The ground-state spin of spins 3/2 and 2 on a 7-site fragment of the face-centred cubic lattice

Sites 1, 2, 3, 6 have spin s = 3/2; sites 4, 5, 7 have spin s = 2. H = Σ J Sᵢ·Sⱼ over 10 bonds:
J = 4 on 1–2, 3–6, 4–7
J = 1 on 2–4, 3–4, 3–5, 3–7, 4–6, 5–6, 6–7
Without diagonalizing, which total spin from 0 to 12 has the least energy E(S)? M is the total Sᶻ.

Bounds are rounded outwards (lower ones down, upper ones up). Differences and the percentage come from the printed bounds.

Lieb–Mattis fails on the loop 3–4–6–3, with its 3 antiferromagnetic bonds. A best collinear state turns 2, 3, 7 down and frustrates 3–7, 4–6, 5–6, for an energy −55 + 2×9 = −37 and |M| = 2.

S(A) sums the spins on the sites A, and a ⊗ b → c gives the sizes of two spins and of their sum. In a coupled state Sᵢ acts as gᵢS(A) (projection theorem), with g = 1 at first. Joining A to B adds the energy K times the product S(A)·S(B), where K = Σ J gᵢgⱼ over the bonds between them:
  S₃ with S₆, 3/2 ⊗ 3/2 → 0: product (0 − 3.75 − 3.75)/2 = −3.75, K = 4, energy −15.
  S₁ with S₂, 3/2 ⊗ 3/2 → 0: product (0 − 3.75 − 3.75)/2 = −3.75, K = 4, energy −15.
  S₄ with S₇, 2 ⊗ 2 → 0: product (0 − 6 − 6)/2 = −6, K = 4, energy −24.
So min E ≤ −2×15 − 24 = −54, with S = 2 carried by S₅. A matrix-product state certifies E(2) ≤ −54.911. Any sector with a lower bound above that is out.

Split H − 3.5M into solvable pieces, whose minima add up to a lower bound. M′ is a piece's own M:
  3.5 S₁·S₂ − 3.5M′ is least at 3/2 ⊗ 3/2 → 0: 3.5×(−3.75) − 3.5×0 = −13.125
  2 S₃·S₆ is least at 3/2 ⊗ 3/2 → 0: 2×(−3.75) = −7.5
  2.5 S₄·S₇ − 2.5M′ is least at 2 ⊗ 2 → 0: 2.5×(−6) − 2.5×0 = −15
  0.5 S₂·S(1,4) is least at 3/2 ⊗ 7/2 → 2: 0.5×(−6.75) = −3.375
  0.5 S₄·S(2,7) is least at 2 ⊗ 7/2 → 3/2: 0.5×(−9) = −4.5
  0.5 S(3,5,6)² − 2.5M′ is least at spin 2: 0.5×6 − 2.5×2 = −2
  0.5 S(3,4,6,7)² − M′ is least at spin 0: 0.5×0 − 1×0 = 0
Bonds in several pieces get their full J: 3.5 + 0.5 = 4 on 1–2; 2×0.5 = 1 on 2–4; 2 + 2×1 = 4 on 3–6; 2.5 + 1 + 0.5 = 4 on 4–7. The pieces' fields total 3.5 on 1, 2; 2.5 + 1 = 3.5 on 3, 4, 6, 7; 2.5 on 5. The field missing on single spins costs at most 1×2 = 2. Subtract the squares' s(s+1) terms, 16.5. The sum is −13.125 − 7.5 − 15 − 3.375 − 4.5 − 2 − 2 − 16.5 = −64, so at M = S, E(S) ≥ −64 + 3.5S. That reaches −54.911 at S ≈ 2.60, and excludes S ≥ 3.

A moment bound minimizes ⟨H⟩ requiring only ⟨O†O⟩ ≥ 0 for spin polynomials O of a given degree (at degree 3, scalars and vectors on connected sites), and that S² acts as S(S+1) in the moments used. Optimality adds two facts about a sector's lowest state: ⟨[H, Sᵢ·Sⱼ×Sₖ]⟩ = 0, and ⟨[O, [H, O]]⟩ ≥ 0 for O = Σ c Sᵢ·Sⱼ. Certified bounds on E(S) (costs are for S = 2), with a dash where one wasn't run:
S | multiplets | degree 1 (16 moments, <0.1 s) ≥ | degree 2 (167, <0.1 s) ≥ | + optimality (167, 0.3 s) ≥ | + degree 3 (523, 0.7 s) ≥ | trial ≤
0 | 151 | −56.570 | −51.256 | – | – | –
1 | 420 | −59.315 | −54.225 | −54.207 | −54.053 | −53.926
2 | 600 | −59.359 | −55.013 | −55.013 | −54.914 | −54.911
3 | 664 | −57.779 | −52.644 | −52.636 | −52.295 | −52.136
The spins not listed are already excluded.

Degree 1 removes none; degree 2 removes S = 0 and 1. E(2) is enclosed to 0.003 (0.0055% of 54.911). So the ground state has S = 2, as the collinear state suggests. The lowest level of another spin lies between −54.053 + 54.911 = 0.858 and −53.926 + 54.914 = 0.988 higher.

Uncertified mean ⟨Sᶻᵢ⟩ at M = S = 2 in the last relaxation (trial state in brackets): 0.0002 (0.00) on {1}, 0.00 (0.00) on {2}, −0.0001 (0.00) on {3,6}, 0.00 (0.00) on {4}, 2.00 (2.00) on {5}, 0.0001 (0.00) on {7}. Over all sites they add up to M, apart from rounding.